Casimir inequalities for the spin-3/2 Heisenberg bond-alternating chain

Each cell n ∈ ℤ has spins aₙ and bₙ of length 3/2 (ħ = 1), and

H = Σₙ [−2 aₙ·bₙ + bₙ·aₙ₊₁].

Bound the ground-state energy per cell, e, in exact rationals by adding angular momenta.

Bounds and percentage ranges are rounded outwards (lower ends down, upper ends up). The gap and percentages come from the printed bounds.

Averaged over n, let x = ⟨aₙ·bₙ⟩ and y = ⟨bₙ·aₙ₊₁⟩, so that e = −2x + y. A block here is two groups of spins, with one coupling inside each and one between them. The pairs in a group of total length A add up to [A(A + 1) − Σs(s + 1)]/2, and groups of lengths A ≥ B have a scalar product in [−B(A + 1), AB]. A block's lowest level is a linear inequality on the means, and a linear program combines these.

Single bonds give x ≤ 9/4 and y ≥ −15/4, so e ≥ −9/2 − 15/4 = −33/4 = −8.25. Such blocks of three, four, five or six gain nothing in x and y alone.

All two-group blocks of up to six among seven consecutive spins (ordered a₁, b₁, a₂, …), with 9 unknowns, stay at −33/4.

From above, take products of blocks in which two groups at full length are coupled to their least total spin. The projection theorem gives the moments, and a bond between blocks has their product. Periods of 1, 2, 3 and 4 cells were searched.
- Single spins, repeated every two cells: point a₁, b₁ up and a₂, b₂ down. Then x = 9/4 and y = −9/4, so e ≤ −27/4 = −6.75.
- Pairs: nothing lower was found.
- Up to five spins: nothing lower was found.

Numerically, locally translation-invariant density matrices on 6 spins certify e ≥ −7.337 (2 s for the best cluster tried), and a matrix-product state of bond dimension 32 certifies e ≤ −7.255 (1 s). The gap between the rational bounds −33/4 and −27/4 is 1.50, about 21% of |e| ≈ 7.255. By the numerical bounds, the rational lower bound's own error is 60 to 67% of that gap.

The matrix-product state has x = 2.163 and y = −2.930 (uncertified). Its excess over −33/4 is the sum of each inequality's slack times its multiplier:

inequality | slack | multiplier | product
x ≤ 9/4 | 0.087 | 2 | 0.174
y ≥ −15/4 | 0.820 | 1 | 0.820

These products, from the rounded means, add up to 0.994.